Handy–Bessis bounds for the potential −0.1r + r³ (two dimensions, ℓ = 1)

A particle in two dimensions has H = p² + V(r), with V = −0.1r + r³ and ħ = 2m = 1. Its angular momentum is ℓ = 1. Bound the lowest level of this sector, E₀.

Bounds, including derived ones, are rounded outwards (lower ones down, upper ones up). Widths and widening factors come from the printed numbers.

The reduced radial function u obeys −u″ + Uu = Eu, with U = 0.75r⁻² − 0.1r + r³, and vanishes at the origin like r^(3/2). The lowest state has no node, so μₜ = ∫rᵗ Gu dr, with G = r^(3/2), are the moments of a positive measure. For a test function Gh, (H − E)Gh = GR with
  R = −h″ − 3r⁻¹h′ + (r³ − 0.1r − E)h.
At E = E₀, ∫GRu dr = 0. Taking h = rᵗ gives
  μₜ₊₃ − 0.1μₜ₊₁ − Eμₜ − t(t + 2)μₜ₋₂ = 0
With μ₀ = 1, in terms of E, μ₁, μ₋₁ and μ₂,
  μ₃ = E + 0.1μ₁
  μ₄ = Eμ₁ + 3μ₋₁ + 0.1μ₂
  μ₅ = 8 + 0.1E + 0.01μ₁ + Eμ₂
  μ₆ = E² + 15μ₁ + 0.2Eμ₁ + 0.3μ₋₁ + 0.01μ₂

Their Hankel matrix must be positive, also when weighted by r⁻¹. For instance,
  μ₁μ₃ − μ₂² = Eμ₁ + 0.1μ₁² − μ₂² ≥ 0
  μ₂μ₄ − μ₃² = −E² − 0.2Eμ₁ − 0.01μ₁² + Eμ₁μ₂ + 0.1μ₂² + 3μ₂μ₋₁ ≥ 0
Where that fails, some h has R > 0, which the integral above forbids at E₀. At E = 3.5,
  h = r³ − 16r + 27
  h′ = 3r² − 16
  h″ = 6r
  R = r⁶ − 16.1r⁴ + 23.5r³ + 1.6r² + 38.3r − 94.5 + 48r⁻¹
R is positive for r > 0, with minimum 1.6 at r ≈ 0.938. As h > 0 too, the local energy E + R/h exceeds E, and E₀ > 3.5 (Barta).
At E = 5.4,
  h = r⁵ + 600r⁴ − 4000r³ + 8000r² − 2000r − 5760
  h′ = 5r⁴ + 2400r³ − 12000r² + 16000r − 2000
  h″ = 20r³ + 7200r² − 24000r + 16000
  R = r⁸ + 600r⁷ − 4000.1r⁶ + 7934.6r⁵ − 4840r⁴ + 15005r³ − 57400r² + 71376r − 32896 + 6000r⁻¹
R is positive for r > 0, with minimum 88 at r ≈ 1.58. Here h changes sign at r ≈ 2.11. Kept only where h < 0, so that hR < 0, the test function is a trial state of energy below E, so E₀ < 5.4.
The table has the best bounds found as more moments are used, each with an exactly checked h. Diagonalization guides the search for E. The interval's width is relative to the first excitation energy in this sector, E₁ − E₀ ≈ 6.31.

moments up to | matrix size | E₀ | width | seconds
r⁴ | 3 | none | — | 0.1
r⁶ | 4 | ≥ 3.8 | — | 0.04
r⁸ | 5 | [4.36, 5.16] | 0.13 | 0.05
r¹⁰ | 6 | [4.56, 4.721] | 0.026 | 0.06
r¹² | 7 | [4.672, 4.712] | 0.0063 | 0.07
r¹⁴ | 8 | [4.672, 4.6797] | 0.0012 | 0.08
r¹⁶ | 9 | [4.67768, 4.6789] | 1.9×10⁻⁴ | 0.09
r²⁰ | 11 | [4.678026, 4.678052] | 4.1×10⁻⁶ | 0.2
r²⁴ | 13 | [4.6780406, 4.67804161] | 1.6×10⁻⁷ | 0.2

With moments up to r¹⁰: leaving out the matrix weighted by r⁻¹ widens the interval to [4.51, 4.721], by a factor of 1.3. Any positive factor may multiply both the measure and the test function, which changes the recursion. With moments up to r¹⁰, and factors scaled to the diagonalized state's size:

factor | E₀ | width
exp(−0.7r) | [4.644, 4.80] | 0.025
exp(−2r) | [4.59, 4.696] | 0.017
exp(−5r) | [4.52, 4.715] | 0.031
exp(−0.3r²) | [4.6749, 4.703] | 0.0045
exp(−0.7r²) | [4.6772, 4.6792] | 3.2×10⁻⁴
exp(−2r²) | [−441.4, 5.10] | 71

With the factor exp(−0.7r²),
  R = −h″ + (2.8r − 3r⁻¹)h′ + (r³ − 1.96r² − 0.1r + 5.6 − E)h
  μₜ₊₃ − 1.96μₜ₊₂ − 0.1μₜ₊₁ + [2.8(t + 2) − E]μₜ − t(t + 2)μₜ₋₂ = 0
At E = 4.67,
  h = r⁵ − 5r⁴ + 2r³ + 7.8r² − 0.5r + 77
  h′ = 5r⁴ − 20r³ + 6r² + 15.6r − 0.5
  h″ = 20r³ − 60r² + 12r + 15.6
  R = r⁸ − 6.96r⁷ + 11.7r⁶ + 19.31r⁵ − 76.638r⁴ + 60.86r³ + 20.064r² − 39.565r + 9.21 + 1.5r⁻¹
R is positive for r > 0, with minimum 0.044 at r ≈ 1.51. Also h > 0, so E₀ > 4.67.
At E = 4.72,
  h = r³ − 1.9r² − 0.1r − 11
  h′ = 3r² − 3.8r − 0.1
  h″ = 6r − 3.8
  R = r⁶ − 3.86r⁵ + 3.524r⁴ − 1.334r³ + 9.258r² − 14.268r + 5.52 + 0.3r⁻¹
R is positive for r > 0, with minimum 0.10 at r ≈ 0.906. Here h changes sign at r ≈ 3.09, so E₀ < 4.72.

moments up to | E₀ with this factor | width | seconds
r⁴ | none | — | 0.2
r⁶ | [4.38, 4.707] | 0.052 | 0.04
r⁸ | [4.672, 4.700] | 0.0044 | 0.05
r¹⁰ | [4.6772, 4.6792] | 3.2×10⁻⁴ | 0.06
r¹² | [4.67794, 4.678077] | 2.2×10⁻⁵ | 0.07
r¹⁴ | [4.6780389, 4.678054] | 2.4×10⁻⁶ | 0.09
r¹⁶ | [4.6780405, 4.67804157] | 1.7×10⁻⁷ | 0.1

Together, these bounds put E₀ in [4.6780406, 4.67804157]. E₀ is concave in the coefficient of r in V, with slope ⟨r⟩. The same method gives E₀ ≥ 4.6443852 at −0.13 and E₀ ≥ 4.7116531 at −0.07. The chords to E₀ ≤ 4.67804157 at −0.1 put ⟨r⟩ in [1.1203, 1.1219], and diagonalization gives 1.1211.

Perturbation theory about the Coulomb potential −6/r, whose lowest state is r^(3/2) exp(−2r), multiplies that state by 1 + h₁ + h₂ + …, with
  h₁ = (640r − 71r² − 40r³ − 20r⁴)/320
  h₂ = (31584945r² − 7102984r³ − 2677836r⁴ − 796992r⁵ + 608160r⁶ + 172800r⁷ + 33600r⁸)/17203200
Its partial sums, of the terms as rounded, compare with the best bounds on E₀ as follows.

order | energy term | sum | (sum − nearer bound)/(E₁ − E₀)
0 and 1 | 231/40 ≈ 5.78 | 5.78 | 0.17
2 | ≈ −2.69 | 3.09 | −0.25
3 | ≈ 16.50 | 19.59 | 2.4
4 | ≈ −366.67 | −347.08 | −56

Let E* be the lowest level for ℓ = 2. With test functions r^(5/2) exp(−0.7r²) h,
  R = −h″ + (2.8r − 5r⁻¹)h′ + (r³ − 1.96r² − 0.1r + 8.4 − E)h
  μₜ₊₃ − 1.96μₜ₊₂ − 0.1μₜ₊₁ + [2.8(t + 3) − E]μₜ − t(t + 4)μₜ₋₂ = 0
  μ₃ = −8.4 + E + 0.1μ₁ + 1.96μ₂
  μ₄ = (−20580 + 2450E − 13755μ₁ + 1250Eμ₁ + 6250μ₋₁ + 4927μ₂)/1250
  μ₅ = (−1319340 + 246350E − 1347365μ₁ + 122500Eμ₁ + 612500μ₋₁ − 379904μ₂ + 62500Eμ₂)/62500
At E = 7.509,
  h = r⁵ − 4.7r⁴ + 1.7r³ + 5r² − 0.365r + 80.2
  h′ = 5r⁴ − 18.8r³ + 5.1r² + 10r − 0.365
  h″ = 20r³ − 56.4r² + 10.2r + 10
  R = r⁸ − 6.66r⁷ + 10.812r⁶ + 17.029r⁵ − 67.1627r⁴ + 51.2101r³ + 25.6995r² − 45.067215r + 11.4582 + 1.825r⁻¹
R is positive for r > 0, with minimum 0.0077 at r ≈ 1.58. Also h > 0, so E* > 7.509.
At E = 7.57,
  h = r³ − 3.7r − 17.8
  h′ = 3r² − 3.7
  h″ = 6r
  R = r⁶ − 1.96r⁵ − 3.8r⁴ − 1.318r³ + 35.258r² − 32.651r − 14.774 + 18.5r⁻¹
R is positive for r > 0, with minimum 0.087 at r ≈ 1.10. Here h changes sign at r ≈ 3.08, so E* < 7.57.
Moments up to r¹⁶ put E* in [7.5118690, 7.51187025], and E* − E₀ in [2.83382743, 2.83382965].